How many s, p, d, f and g electrons does No³⁹⁺ have?

The nobelium ion No³⁹⁺ has 63 electrons and a fixed nucleus, with H = Σᵢ(−½∇ᵢ² − 102/rᵢ) + W (continuum, nonrelativistic, atomic units), where W sums 1/rᵢⱼ over 1953 pairs. Let n count the electrons with orbital angular momentum l. Bound ⟨n⟩ in an exact ground state, of energy E.

Bounds are rounded outwards (lower ones down, upper ones up). The gap and percentages come from the printed numbers.

The Hartree–Fock determinant [Kr] 4d¹⁰ 4f¹⁴ 5s² 5p ²P° gives E ≤ −32035. So for any number t, a lower bound L on H + tn gives, in the ground state, t⟨n⟩ ≥ L − E ≥ L + 32035. Smearing the 63 electrons to Gaussians of width s lowers their repulsion, and their difference from a screening charge (charges q shaped like exp(−r²/a²)) has a positive Coulomb energy. Dropping that square gives Onsager's inequality W ≥ Σᵢu(rᵢ) − D, with u(r) = maxₛ[Σq erf(r/√(a² + s²))/r − 1/(√(2π)s)] and D = ΣΣqq′/√(π(a² + a′²)). That leaves independent electrons, whose lowest levels we add up. At t = 0, (q, a) = (1.9, 0.015), (6.5, 0.043), (17.1, 0.11), (37, 0.27) gives D ≤ 9004.10 (the unrounded sum of self-energies near 96.0, 392, 1060, 2023 and cross terms near 306, 330, 293, 1062, 993, 2449). At a few radii, with one term for each Gaussian and the smeared electron's self-energy last, adding the terms as rounded:

r | best s | u(r) | screened charge 102 − ru
0.01 | 0.010 | 108 + 163 + 174 + 154 − 40 = 559 | 96.4
0.02 | 0.013 | 80 + 153 + 172 + 154 − 31 = 528 | 91.4
0.05 | 0.022 | 37.7 + 111.4 + 161.3 + 152.4 − 18.1 = 444.7 | 79.8
0.1 | 0.035 | 19.0 + 64.3 + 133.3 + 146.7 − 11.4 = 351.9 | 66.8
0.2 | 0.059 | 9.5 + 32.5 + 83.5 + 128.4 − 6.8 = 247.1 | 52.6
0.5 | 0.15 | 3.80 + 13.00 + 34.20 + 72.37 − 2.66 = 120.71 | 41.6
1 | 0.40 | 1.90 + 6.50 + 17.09 + 36.87 − 1.00 = 61.36 | 40.6

Lower bounds on the filled levels of −½∇² − 102/r + u are 1s² −4657.47, 2s² −872.31, 2p⁶ −850.46, 3s² −265.63, 3p⁶ −254.36, 3d¹⁰ −232.89, 4s² −105.61, 4p⁶ −100.11, 4d¹⁰ −89.67, 4f¹⁴ −75.08, 5s² −55.37, 5p −52.79, so E ≥ −23471.87 − 9004.10 ≥ −32476. That gap, 441 or 1.4% of the upper bound's size, gets divided by t, so t can't be small, while a large t distorts the atom.

The term tn shifts every level of one l by t, so t > 0 bounds the count from below and t < 0 from above. Each time the screening is refitted and the levels are refilled. An l that the determinant leaves empty is only lowered. The table has the best t tried from a round series, and, if that gives information, a smaller and a larger one.

l | t | L | count
s | 150 | −31465 | ≥ 3.8
s | 300 | −30726 | ≥ 4.3
s | 700 | −29126 | ≥ 4.1
s | −30 | −32788 | ≤ 25.1
s | −70 | −33296 | ≤ 18.1
s | −150 | −35337 | ≤ 22.1
p | 100 | −30949 | ≥ 10.8
p | 200 | −29749 | ≥ 11.4
p | 500 | −27818 | ≥ 8.4
p | −30 | −33121 | ≤ 36.2
p | −70 | −34217 | ≤ 31.2
p | −150 | −37517 | ≤ 36.6
d | 30 | −31876 | ≥ 5.3
d | 70 | −31324 | ≥ 10.1
d | 150 | −30524 | ≥ 10.0
d | −20 | −32917 | ≤ 44.1
d | −50 | −33749 | ≤ 34.3
d | −100 | −35606 | ≤ 35.8
f | 5000 | −32047 | ≥ −0.1 (no information)
f | −20 | −32778 | ≤ 37.2
f | −50 | −33292 | ≤ 25.2
f | −100 | −34771 | ≤ 27.4
g | −20 | −32480 | ≤ 22.3
g | −50 | −32642 | ≤ 12.2
g | −100 | −33718 | ≤ 16.9

With the p levels raised by 200, (q, a) = (2.5, 0.017), (10.2, 0.057), (27.2, 0.16), (22.8, 0.38) gives D ≤ 8618.30 and, per electron, the lower bounds 1s² −4669.19, 2s² −880.60, 2p⁶ −659.23, 3s² −272.65, 3d¹⁰ −240.09, 4s² −110.63, 4d¹⁰ −94.82, 4f¹⁴ −80.55, 3p⁶ −61.51, 5s² −57.20, 5d⁷ −49.80, so H + tn ≥ −21130.38 − 8618.30 ≥ −29749. Compared with t = 0, the filling has 7 more in 5d, with 6 fewer in 4p and 1 fewer in 5p. Hence the p count is ≥ (−29749 + 32035)/200 ≥ 11.4.

With the d levels lowered by 50, (q, a) = (2.9, 0.018), (11.9, 0.062), (24.9, 0.17), (23.1, 0.39) gives D ≤ 8530.58 and, per electron, the lower bounds 1s² −4666.30, 2s² −881.51, 2p⁶ −859.52, 3d¹⁰ −292.66, 3s² −275.31, 3p⁶ −264.10, 4d¹⁰ −146.20, 4s² −111.89, 4p⁶ −106.44, 5d¹⁰ −100.18, 4f⁷ −82.42, so H + tn ≥ −25217.72 − 8530.58 ≥ −33749. Compared with t = 0, the filling has 10 more in 5d, with 7 fewer in 4f, 2 fewer in 5s and 1 fewer in 5p. Hence the d count is ≤ (−33749 + 32035)/(−50) ≤ 34.3.

With the g levels lowered by 50, (q, a) = (2.2, 0.016), (8.1, 0.049), (17.7, 0.12), (34.5, 0.35) gives D ≤ 8053.17 and, per electron, the lower bounds 1s² −4679.97, 2s² −894.79, 2p⁶ −872.88, 3s² −285.77, 3p⁶ −274.87, 3d¹⁰ −254.26, 4s² −116.83, 4p⁶ −111.55, 4d¹⁰ −101.76, 5g¹⁷ −89.25, so H + tn ≥ −24587.97 − 8053.17 ≥ −32642. Compared with t = 0, the filling has 17 more in 5g, with 14 fewer in 4f, 2 fewer in 5s and 1 fewer in 5p. Hence the g count is ≤ (−32642 + 32035)/(−50) ≤ 12.2.

Taking the best rows, and that each count lies between 0 and 63:

l | determinant | certified
s | 2 + 2 + 2 + 2 + 2 | 4.3 to 18.1
p | 6 + 6 + 6 + 1 | 11.4 to 31.2
d | 10 + 10 | 10.1 to 34.3
f | 14 | 0.0 to 25.2
g | 0 | 0.0 to 12.2

The lower bounds account for 25.8 of the 63 electrons, or 41%. The table shows a positive mean count for s, p and d, and leaves that open for f and g.